Bazley against Temple for (K⁻, K⁻, ⁹Be)

With rounded mass ratios and Coulomb forces alone, (K⁻, K⁻, ⁹Be) has masses 1, 1 and 17 and charges −1, −1 and 4. In the 3D continuum (ħ = 1),
H = p₁²/2 + p₂²/2 + p₃²/34 + 1/r₁₂ − 4/r₁₃ − 4/r₂₃.
E is the bottom of the spectrum at zero total momentum, with no exchange symmetry imposed.

Final and intermediate bounds are rounded outwards (lower ones down, upper ones up). Gaps come from the printed bounds.

1. Bazley's projection. Dropping p₃²/34 leaves the masses 1 and 1 around a fixed centre. Without 1/r₁₂ the ground state is exp(−4r₁₃ − 4r₂₃), at −8 − 8 = −16, and the next level is 6 higher. That alone gives E ≥ −16. The bare ground state has ⟨r₁₂⟩ = 35/(16·4) = 35/64, so by Cauchy–Schwarz 1/r₁₂ is at least 1/(35/64) times its projector. That lifts this one state and leaves the next level where it is.
E ≥ −16 + min(1/(35/64), 6) = −496/35 ≥ −14.172. It also shows that H's second level is at least −10.

2. Unscreened exponents. For ψ = exp(−3.78r₁₃ − 3.78r₂₃),
Hψ/ψ = −321489/21250 + 1/(425r₁₃) + 1/(425r₂₃) + 1/r₁₂ − (35721/42500)·cos θ, with θ the angle at 3.
1/r₁₃ has mean and standard deviation 3.78, and 1/r₂₃ has 3.78; cos θ has mean 0 and variance 1/3. These are independent.
⟨1/r₁₂⟩ = 5·3.78/8 = 2.3625
⟨1/r₁₂²⟩ = 2·3.78²/3 = 9.5256, so Var(1/r₁₂) ≈ 3.9442
⟨1/(r₁₂r₁₃)⟩ = ⟨1/(r₁₂r₂₃)⟩ = 3·3.78²/4 = 10.7163, so each covariance is about 1.7861
⟨cos θ/r₁₂⟩ = 3.78/8 = 0.4725
H's mean is −321489/21250 + (1/425)·3.78 + (1/425)·3.78 + 2.3625, between −12.749 and −12.748, so E ≤ −12.748. Its variance, about ((1/425)·3.78)² + ((1/425)·3.78)² + (35721/42500)²/3 + 3.9442 + (2/425)·1.7861 + (2/425)·1.7861 − (35721/21250)·0.4725, is at most 3.403.
Temple's inequality, mean − variance/(second level − mean), gives E ≥ −12.749 − 3.403/(12.748 − 10) ≥ −13.988.

3. Screened exponents. For ψ = exp(−3.5r₁₃ − 3.5r₂₃),
Hψ/ψ = −441/34 − 5/(17r₁₃) − 5/(17r₂₃) + 1/r₁₂ − (49/68)·cos θ.
1/r₁₃ has mean and standard deviation 3.5, and 1/r₂₃ has 3.5.
⟨1/r₁₂⟩ = 5·3.5/8 = 2.1875
⟨1/r₁₂²⟩ = 2·3.5²/3 ≈ 8.16667, so Var(1/r₁₂) ≈ 3.3815
⟨1/(r₁₂r₁₃)⟩ = ⟨1/(r₁₂r₂₃)⟩ = 3·3.5²/4 = 9.1875, so each covariance is about 1.5313
⟨cos θ/r₁₂⟩ = 3.5/8 = 0.4375
H's mean is −441/34 − (5/17)·3.5 − (5/17)·3.5 + 2.1875, between −12.842 and −12.841, so E ≤ −12.841. Its variance, about ((5/17)·3.5)² + ((5/17)·3.5)² + (49/68)²/3 + 3.3815 − (10/17)·1.5313 − (10/17)·1.5313 − (49/34)·0.4375, is at most 3.242.
Temple's inequality gives E ≥ −12.842 − 3.242/(12.841 − 10) ≥ −13.984.

4. Retuned exponents, aimed at Temple's bound. For ψ = exp(−3.65r₁₃ − 3.65r₂₃),
Hψ/ψ = −47961/3400 − 23/(170r₁₃) − 23/(170r₂₃) + 1/r₁₂ − (5329/6800)·cos θ.
1/r₁₃ has mean and standard deviation 3.65, and 1/r₂₃ has 3.65.
⟨1/r₁₂⟩ = 5·3.65/8 = 2.28125
⟨1/r₁₂²⟩ = 2·3.65²/3 ≈ 8.88167, so Var(1/r₁₂) ≈ 3.6776
⟨1/(r₁₂r₁₃)⟩ = ⟨1/(r₁₂r₂₃)⟩ = 3·3.65²/4 ≈ 9.99188, so each covariance is about 1.6653
⟨cos θ/r₁₂⟩ = 3.65/8 = 0.45625
H's mean is −47961/3400 − (23/170)·3.65 − (23/170)·3.65 + 2.28125, between −12.813 and −12.812, so E ≤ −12.812. Its variance, about ((23/170)·3.65)² + ((23/170)·3.65)² + (5329/6800)²/3 + 3.6776 − (23/85)·1.6653 − (23/85)·1.6653 − (5329/3400)·0.45625, is at most 2.754.
Temple's inequality gives E ≥ −12.813 − 2.754/(12.812 − 10) ≥ −13.793.

Result: −13.793 ≤ E ≤ −12.841. Relative to the trial state's total binding, 12.841, the gaps are 24.6% (no repulsion), 10.4% (Bazley), 8.9% (Temple, unscreened exponents), 8.9% (Temple, screened exponents) and 7.4% (Temple, retuned exponents). A large basis gives −12.882 (uncertified), 0.911 above the lower bound and 0.041 below the upper. By Eckart's inequality, the ground state's weight in exp(−3.5r₁₃ − 3.5r₂₃) is at least (12.841 − 10)/(13.793 − 10) ≥ 0.74.

Second case. With rounded mass ratios and Coulomb forces alone, (p̄, p̄, ⁹Be) has masses 1, 1 and 9 and charges −1, −1 and 4. In the 3D continuum (ħ = 1),
H = p₁²/2 + p₂²/2 + p₃²/18 + 1/r₁₂ − 4/r₁₃ − 4/r₂₃.

1. Bazley's projection. Dropping p₃²/18 leaves the masses 1 and 1 around a fixed centre. Without 1/r₁₂ the ground state is exp(−4r₁₃ − 4r₂₃), at −8 − 8 = −16, and the next level is 6 higher. That alone gives E ≥ −16. The bare ground state has ⟨r₁₂⟩ = 35/(16·4) = 35/64, so by Cauchy–Schwarz 1/r₁₂ is at least 1/(35/64) times its projector.
E ≥ −16 + min(1/(35/64), 6) = −496/35 ≥ −14.172. It also shows that H's second level is at least −10.

2. Unscreened exponents. For ψ = exp(−3.6r₁₃ − 3.6r₂₃),
Hψ/ψ = −14.4 + 1/r₁₂ − 1.44·cos θ, with θ the angle at 3.
1/r₁₃ has mean and standard deviation 3.6, and 1/r₂₃ has 3.6; cos θ has mean 0 and variance 1/3. These are independent.
⟨1/r₁₂⟩ = 5·3.6/8 = 2.25
⟨1/r₁₂²⟩ = 2·3.6²/3 = 8.64, so Var(1/r₁₂) ≈ 3.5775
⟨1/(r₁₂r₁₃)⟩ = ⟨1/(r₁₂r₂₃)⟩ = 3·3.6²/4 = 9.72, so each covariance is about 1.62
⟨cos θ/r₁₂⟩ = 3.6/8 = 0.45
H's mean is −14.4 + 2.25, or −12.15, so E ≤ −12.15. Its variance, about 1.44²/3 + 3.5775 − 2.88·0.45, is at most 2.973.
Temple's inequality, mean − variance/(second level − mean), gives E ≥ −12.15 − 2.973/(12.15 − 10) ≥ −13.533.

3. Screened exponents. For ψ = exp(−3.3r₁₃ − 3.3r₂₃),
Hψ/ψ = −12.1 − 1/(3r₁₃) − 1/(3r₂₃) + 1/r₁₂ − 1.21·cos θ.
1/r₁₃ has mean and standard deviation 3.3, and 1/r₂₃ has 3.3.
⟨1/r₁₂⟩ = 5·3.3/8 = 2.0625
⟨1/r₁₂²⟩ = 2·3.3²/3 = 7.26, so Var(1/r₁₂) ≈ 3.0061
⟨1/(r₁₂r₁₃)⟩ = ⟨1/(r₁₂r₂₃)⟩ = 3·3.3²/4 = 8.1675, so each covariance is about 1.3613
⟨cos θ/r₁₂⟩ = 3.3/8 = 0.4125
H's mean is −12.1 − (1/3)·3.3 − (1/3)·3.3 + 2.0625, between −12.238 and −12.237, so E ≤ −12.237. Its variance, about ((1/3)·3.3)² + ((1/3)·3.3)² + 1.21²/3 + 3.0061 − (2/3)·1.3613 − (2/3)·1.3613 − 2.42·0.4125, is at most 3.101.
Temple's inequality gives E ≥ −12.238 − 3.101/(12.237 − 10) ≥ −13.625.

4. Retuned exponents, aimed at Temple's bound. For ψ = exp(−3.47r₁₃ − 3.47r₂₃),
Hψ/ψ = −120409/9000 − 13/(90r₁₃) − 13/(90r₂₃) + 1/r₁₂ − (120409/90000)·cos θ.
1/r₁₃ has mean and standard deviation 3.47, and 1/r₂₃ has 3.47.
⟨1/r₁₂⟩ = 5·3.47/8 = 2.16875
⟨1/r₁₂²⟩ = 2·3.47²/3 ≈ 8.02727, so Var(1/r₁₂) ≈ 3.3238
⟨1/(r₁₂r₁₃)⟩ = ⟨1/(r₁₂r₂₃)⟩ = 3·3.47²/4 ≈ 9.03068, so each covariance is about 1.5051
⟨cos θ/r₁₂⟩ = 3.47/8 = 0.43375
H's mean is −120409/9000 − (13/90)·3.47 − (13/90)·3.47 + 2.16875, between −12.213 and −12.212, so E ≤ −12.212. Its variance, about ((13/90)·3.47)² + ((13/90)·3.47)² + (120409/90000)²/3 + 3.3238 − (13/45)·1.5051 − (13/45)·1.5051 − (120409/45000)·0.43375, is at most 2.393.
Temple's inequality gives E ≥ −12.213 − 2.393/(12.212 − 10) ≥ −13.295.

Result: −13.295 ≤ E ≤ −12.237. Relative to the trial state's total binding, 12.237, the gaps are 30.8% (no repulsion), 15.8% (Bazley), 10.6% (Temple, unscreened exponents), 11.3% (Temple, screened exponents) and 8.6% (Temple, retuned exponents). A large basis gives −12.274 (uncertified). By Eckart's inequality, the ground state's weight in exp(−3.3r₁₃ − 3.3r₂₃) is at least (12.237 − 10)/(13.295 − 10) ≥ 0.67.

Third case. In the 3D continuum (ħ = 1), three particles with masses 1, 1 and 5 and charges −1, −1 and 4 have
H = p₁²/2 + p₂²/2 + p₃²/10 + 1/r₁₂ − 4/r₁₃ − 4/r₂₃.

1. Bazley's projection. Dropping p₃²/10 leaves the masses 1 and 1 around a fixed centre. Without 1/r₁₂ the ground state is exp(−4r₁₃ − 4r₂₃), at −8 − 8 = −16, and the next level is 6 higher. That alone gives E ≥ −16. The bare ground state has ⟨r₁₂⟩ = 35/(16·4) = 35/64, so by Cauchy–Schwarz 1/r₁₂ is at least 1/(35/64) times its projector.
E ≥ −16 + min(1/(35/64), 6) = −496/35 ≥ −14.172. It also shows that H's second level is at least −10.

2. Unscreened exponents. For ψ = exp(−3.33r₁₃ − 3.33r₂₃),
Hψ/ψ = −13.30668 − 0.004/r₁₃ − 0.004/r₂₃ + 1/r₁₂ − 2.21778·cos θ, with θ the angle at 3.
1/r₁₃ has mean and standard deviation 3.33, and 1/r₂₃ has 3.33; cos θ has mean 0 and variance 1/3. These are independent.
⟨1/r₁₂⟩ = 5·3.33/8 = 2.08125
⟨1/r₁₂²⟩ = 2·3.33²/3 = 7.3926, so Var(1/r₁₂) ≈ 3.0610
⟨1/(r₁₂r₁₃)⟩ = ⟨1/(r₁₂r₂₃)⟩ = 3·3.33²/4 ≈ 8.31668, so each covariance is about 1.3861
⟨cos θ/r₁₂⟩ = 3.33/8 = 0.41625
H's mean is −13.30668 − 0.004·3.33 − 0.004·3.33 + 2.08125, between −11.253 and −11.252, so E ≤ −11.252. Its variance, about (0.004·3.33)² + (0.004·3.33)² + 2.21778²/3 + 3.0610 − 0.008·1.3861 − 0.008·1.3861 − 4.43556·0.41625, is at most 2.833.
Temple's inequality, mean − variance/(second level − mean), gives E ≥ −11.253 − 2.833/(11.252 − 10) ≥ −13.516.

3. Screened exponents. For ψ = exp(−3.1r₁₃ − 3.1r₂₃),
Hψ/ψ = −11.532 − 0.28/r₁₃ − 0.28/r₂₃ + 1/r₁₂ − 1.922·cos θ.
1/r₁₃ has mean and standard deviation 3.1, and 1/r₂₃ has 3.1.
⟨1/r₁₂⟩ = 5·3.1/8 = 1.9375
⟨1/r₁₂²⟩ = 2·3.1²/3 ≈ 6.40667, so Var(1/r₁₂) ≈ 2.6528
⟨1/(r₁₂r₁₃)⟩ = ⟨1/(r₁₂r₂₃)⟩ = 3·3.1²/4 = 7.2075, so each covariance is about 1.2013
⟨cos θ/r₁₂⟩ = 3.1/8 = 0.3875
H's mean is −11.532 − 0.28·3.1 − 0.28·3.1 + 1.9375, between −11.331 and −11.330, so E ≤ −11.330. Its variance, about (0.28·3.1)² + (0.28·3.1)² + 1.922²/3 + 2.6528 − 0.56·1.2013 − 0.56·1.2013 − 3.844·0.3875, is at most 2.557.
Temple's inequality gives E ≥ −11.331 − 2.557/(11.330 − 10) ≥ −13.254.

4. Retuned exponents, aimed at Temple's bound. For ψ = exp(−3.2r₁₃ − 3.2r₂₃),
Hψ/ψ = −12.288 − 0.16/r₁₃ − 0.16/r₂₃ + 1/r₁₂ − 2.048·cos θ.
1/r₁₃ has mean and standard deviation 3.2, and 1/r₂₃ has 3.2.
⟨1/r₁₂⟩ = 5·3.2/8 = 2
⟨1/r₁₂²⟩ = 2·3.2²/3 ≈ 6.82667, so Var(1/r₁₂) ≈ 2.8267
⟨1/(r₁₂r₁₃)⟩ = ⟨1/(r₁₂r₂₃)⟩ = 3·3.2²/4 = 7.68, so each covariance is about 1.28
⟨cos θ/r₁₂⟩ = 3.2/8 = 0.4
H's mean is −12.288 − 0.16·3.2 − 0.16·3.2 + 2, or −11.312, so E ≤ −11.312. Its variance, about (0.16·3.2)² + (0.16·3.2)² + 2.048²/3 + 2.8267 − 0.32·1.28 − 0.32·1.28 − 4.096·0.4, is at most 2.292.
Temple's inequality gives E ≥ −11.312 − 2.292/(11.312 − 10) ≥ −13.059.

Result: −13.059 ≤ E ≤ −11.330. Relative to the trial state's total binding, 11.330, the gaps are 41.2% (no repulsion), 25.1% (Bazley), 19.3% (Temple, unscreened exponents), 17.0% (Temple, screened exponents) and 15.3% (Temple, retuned exponents). A large basis gives −11.379 (uncertified). By Eckart's inequality, the ground state's weight in exp(−3.1r₁₃ − 3.1r₂₃) is at least (11.330 − 10)/(13.059 − 10) ≥ 0.43.